A moment bootstrap for the spinless t–V model on the tetragonal lattice at n = 2/5

Spinless fermions move on an infinite three-dimensional lattice. The bond vectors, in the lattice basis, are of two types:
  α (in the layers): (1,0,0), (0,1,0), with t = 1, V = 1
  β (between layers): (0,0,1), with t = 0.8, V = 0.8
Each site has six bonds.

  H = Σ_bonds [−t T_ij + V n_i n_j],

with T_ij = c†_i c_j + h.c. and n_i = c†_i c_i. There are n = 2/5 fermions per site, and e is the ground-state energy per site. Which families of operators raise the lower bound on e most?

Bounds on e are rounded outwards (lower ones down, upper ones up), and a tiny safety margin can shift even round values. Gaps and percentages come from the rounded bounds.

For any operators O_a, the matrix ⟨O_a† O_b⟩ is positive semidefinite. The expectation values (moments) of a ground state averaged over the symmetries of H obey this. So the least energy of all symmetric moments that do, and that have the given density, is a lower bound, which a sum of squares certifies. Sites are named by position, so 100 is the site at (1,0,0). The equation of motion
  [c(111), H] = −[c(011) + c(101) + c(121) + c(211)] − 0.8 [c(110) + c(112)] + [n(011) + n(101) + n(121) + n(211)] c(111) + 0.8 [n(110) + n(112)] c(111)
suggests which O to try.

Positive density matrices on single bonds, kept throughout, give e ≥ −2.2401. At that optimum the amplitudes g = ⟨c†_i c_j⟩ around a site have Σg² = 6 × 0.400² ≈ 0.960, above Pauli's limit ⟨n⟩(1 − ⟨n⟩) = 0.400 × 0.600 ≈ 0.240. Operators are taken from windows: those of radius 0 to 3, counted in bonds, around the site 000 hold 1, 7, 25 and 63 sites. Taking as O every c_i and c†_i in the largest window gives −0.9760. With windows of radius 0, 1, 2 and 3 this bound is −2.2401, −1.1257, −1.0328 and −0.9760.

Upper bounds come from trial states. Uncorrelated sites, filled at random, have energy 0.448. A Hartree–Fock state with about equal densities on all sites gives e ≤ −0.5332. Separate rods holding 13/18 of the bonds, in matrix-product states of bond dimension 50, give e ≤ −0.4214. A gap is the distance from a lower bound to −0.5332, relative to the energy 0.448 + 0.5332 = 0.9812 gained over the uncorrelated sites.

Each round now tries every remaining family and keeps the best. One-site operators fill the window of radius 3, and the others that of radius 2, which has 36 bonds. Here a pair i, j is a bond; l is two bonds from i; ñ_i = n_i − ½. Adjoints are included. The 6-site ρ is the density matrix of the sites 000 001 010 011 100 110. A ground state also has ⟨[H, O]⟩ = 0, which is tried for number-conserving O of low degree whose equation needs no new moments. Trials above a size limit were skipped. Each entry is the rise of the rounded lower bound, in percent of the distance 0.4428 from −0.9760 to the upper bound, and 0 stands for anything under 0.05.
family | new moments at first | round 1 | round 2 | round 3
{n_i, c†_i c_j} | 180 | 0 | 2.4 | kept
c_i c_j | 42 | 0 | 0 | 0
ñ_i c_j | 234 | 57.4 | kept | kept
c†_i c_l | 333 | 0 | 0 | not tried
c_i c_l | 173 | 0 | 0 | 0
6-site ρ | 189 | 27.5 | 2.2 | 1.4
⟨[H, O]⟩ = 0 | 0 | no equations | no equations | no equations
Once ñ_i c_j is in, the gain from {n_i, c†_i c_j} grows from 0% to 2.4%. Most of what 6-site ρ offered in round 1 is also supplied by ñ_i c_j.

In the ladder each row adds to those above it. The last columns are some uncertified means at one optimum. Sums and limits use their unrounded values.
added | moments | largest matrix | seconds for this solve alone | lower bound | gap | T_ij on α | n_i n_j on α | T_ij on β | n_i n_j on β | Σg² | Pauli's limit
bonds only | 5 | 2 | <0.1 | −2.2401 | 174% | 0.800 | 0.000 | 0.800 | 0.000 | 0.960 | 0.240
c_i | 52 | 63 | 0.1 | −0.9760 | 45% | 0.371 | 0.000 | 0.293 | 0.000 | 0.180 | 0.240
ñ_i c_j | 286 | 135 | 1 | −0.7217 | 19% | 0.341 | 0.058 | 0.264 | 0.068 | 0.151 | 0.240
{n_i, c†_i c_j} | 453 | 136 | 2 | −0.7110 | 18% | 0.333 | 0.056 | 0.262 | 0.067 | 0.146 | 0.240
6-site ρ | 602 | 136 | 1 | −0.7047 | 17% | 0.339 | 0.064 | 0.267 | 0.074 | 0.150 | 0.240
all the others at once | 1424 | 322 | 15 | −0.6922 | 16% | 0.341 | 0.070 | 0.269 | 0.082 | 0.153 | 0.240

From the bound −0.7047 after round 3, leaving out c_i costs 0.2580; ñ_i c_j costs 0.1487; {n_i, c†_i c_j} costs 0.0073; 6-site ρ costs 0.0063.

The gap 0.1590 of the best bound splits among the terms of H by the difference of their uncertified means:
term | coefficient per site | mean in the bound | in the best trial state | part of the gap
T_ij on α bonds | −2 | 0.341 | 0.347 | −0.012
n_i n_j on α bonds | 2 | 0.070 | 0.130 | 0.120
T_ij on β bonds | −0.8 | 0.269 | 0.265 | 0.003
n_i n_j on β bonds | 0.8 | 0.082 | 0.142 | 0.048

Result: −0.6922 ≤ e ≤ −0.5332, a gap of 16%.